Bound states of a tree with ten attractive vertices and four leads

The wires are AB, CD, CE, EF, EG, GI, IL of length 1; AC, FH, HK, IJ of length 2. Half-infinite leads start at B, E (two of them) and F. A continuous ψ has the energy ∫ψ′² + Σαψ(vertex)², with α = −1 at A, B, C, D, E, F, G, H, I and J; α = 0 at K and L. Count the levels λ = −κ² below the continuum, and bound them.

Bounds on λ and κ are rounded outwards (lower ones down, upper ones up), and for the supersolution κ coth κℓ is rounded down and κ/sinh κℓ up. Percentages and factors come from the printed bounds, and are rounded up.

For given vertex values, named after the vertices, the least energy is approached with ψ linear on the wires and nearly constant on the leads:

A²/2 + 3C²/2 + 2E² + F²/2 + G² + 3I²/2 − J²/2 + K²/2 + L² − 2AB − AC − 2CD − 2CE − 2EF − 2EG − FH − 2GI − HK − IJ − 2IL
= −(1/2)(J + I)² + (1/2)(K − H)² − (1/2)(H + F)² + (F − E)² + (L − I)² + (I − G)² + (1/2)(A − 2B − C)² − 2(B + C/2)² + (3/2)(C − 2D/3 − 2E/3)² − (2/3)(D + E)² + (E − G)² − G².

With five negative squares, there are exactly five negative levels.

Cutting every wire at its midpoint lowers all levels, and forcing ψ = 0 at a vertex's neighbours raises the lowest. Either way, each attractive vertex is left at the centre of a star, whose κ solves one equation.

vertex | cut star | pinned star
A | κ[tanh(κ/2) + tanh(κ)] = 1, κ ≤ 0.888 | unbound: Σ1/ℓ = 3/2 ≥ 1
B | κ[1 + tanh(κ/2)] = 1, κ ≤ 0.739 | unbound: Σ1/ℓ = 1 ≥ 1
C, I | κ[2 tanh(κ/2) + tanh(κ)] = 1, κ ≤ 0.745 | unbound: Σ1/ℓ = 5/2 ≥ 1
D | κ[tanh(κ/2)] = 1, κ ≤ 1.544 | unbound: Σ1/ℓ = 1 ≥ 1
E | κ[2 + 3 tanh(κ/2)] = 1, κ ≤ 0.389 | unbound: Σ1/ℓ = 3 ≥ 1
F | κ[1 + tanh(κ/2) + tanh(κ)] = 1, κ ≤ 0.562 | unbound: Σ1/ℓ = 3/2 ≥ 1
G | κ[2 tanh(κ/2)] = 1, κ ≤ 1.044 | unbound: Σ1/ℓ = 2 ≥ 1
H | κ[2 tanh(κ)] = 1, κ ≤ 0.772 | unbound: Σ1/ℓ = 1 ≥ 1
J | κ[tanh(κ)] = 1, κ ≤ 1.2 | κ[coth(2κ)] = 1, κ ≥ 0.957

So −2.39 ≤ λ₁ ≤ −0.915.

For given vertex values, the least energy plus κ²∫ψ² is a quadratic form. Its matrix Q has the diagonal α + κ×(leads) + Σκ coth κℓ and the off-diagonals −κ/sinh κℓ. At κ = 1.02, (κ coth κℓ, κ/sinh κℓ) is (1.324, 0.846) for ℓ = 1; (1.055, 0.270) for ℓ = 2. Rounded down and applied to (3, 2, 8, 21, 3, 2, 7, 1, 10, 50, 1, 7), Q gives

A: 1.379×3 − 0.846×2 − 0.270×8 = 0.285
B: 1.344×2 − 0.846×3 = 0.15
C: 2.703×8 − 0.270×3 − 0.846×(21 + 3) = 0.51
D: 0.324×21 − 0.846×8 = 0.036
E: 5.012×3 − 0.846×(8 + 2 + 7) = 0.654
F: 2.399×2 − 0.846×3 − 0.270×1 = 1.99
G: 1.648×7 − 0.846×(3 + 10) = 0.538
H: 1.110×1 − 0.270×(2 + 1) = 0.3
I: 2.703×10 − 0.846×(7 + 7) − 0.270×50 = 1.686
J: 0.055×50 − 0.270×10 = 0.05
K: 1.055×1 − 0.270×1 = 0.785
L: 1.324×7 − 0.846×10 = 0.808

Such a positive vector with no negative row (a supersolution) makes Q positive semidefinite, so λ₁ ≥ −1.0404. In general Q has one negative pivot for each level below −κ². Take the pivots from A to L.

At κ = 1.011 they are 1.37, 0.804, 2.60, 0.043, 2.90, 2.13, 1.36, 1.06, 2.16, 0.013, 0.977, 0.082, and at 1.01 the negative one is L's −0.0093, so −1.0222 ≤ λ₁ ≤ −1.0201.
At κ = 0.99 they are 1.34, 0.752, 2.54, 0.021, 0.629, 1.17, −0.697, 1.10, 3.58, 0.0068, 0.949, 0.449, and at 0.989 the negative ones are G's −7.3 and J's −0.00096, so −0.9801 ≤ λ₂ ≤ −0.9781.
At κ = 0.702 they are 0.951, −0.033, 5.78, 0.012, 1.91, 1.21, 0.711, 0.447, 0.845, −0.367, 0.477, 0.573, and at 0.701 the negative ones are B's −0.036, E's −3.3 and J's −0.30, so −0.4929 ≤ λ₃ ≤ −0.4914.
At κ = 0.572 they are 0.808, −0.432, 2.23, −0.295, 3.61, 1.13, 0.910, 0.248, 0.894, −0.483, 0.023, 0.049, and at 0.571 the negative ones are B's −0.44, D's −0.30, J's −0.48 and L's −0.18, so −0.3272 ≤ λ₄ ≤ −0.3260.
At κ = 0.389 they are 0.647, −1.03, 1.83, −0.469, 2.98, 0.717, 0.639, −0.155, 0.816, −0.654, 1.31, 0.0019, and at 0.388 the negative ones are B's −1.0, D's −0.47, H's −0.16, J's −0.66 and L's −0.0032, so −0.15133 ≤ λ₅ ≤ −0.15054.

Against those upper bounds, κ² of the deepest cut stars overstates the binding energies by at most a factor of 2.4, 48%, a factor of 2.3, a factor of 2.5 and a factor of 4.0, and the supersolution, with κ set just above the numerical ground state's, overstates the first by at most 2.0%.

With R the inverse of the zero-energy form's matrix, changing one α by −1/Rᵥᵥ makes that form singular, and a level passes through zero.

vertex | α | Rᵥᵥ | the count becomes
A | −1 | 0 | 5 for every α
B | −1 | −1/2 | 4 for α ≥ 1
C | −1 | 0 | 5 for every α
D | −1 | −3/2 | 4 for α ≥ −1/3
E | −1 | 0 | 5 for every α
F | −1 | 1 | 6 for α < −2
G | −1 | −1 | 4 for α ≥ 0
H | −1 | −1 | 4 for α ≥ 0
I | −1 | 0 | 5 for every α
J | −1 | −2 | 4 for α ≥ −1/2
K | 0 | 1 | 6 for α < −1
L | 0 | 1 | 6 for α < −1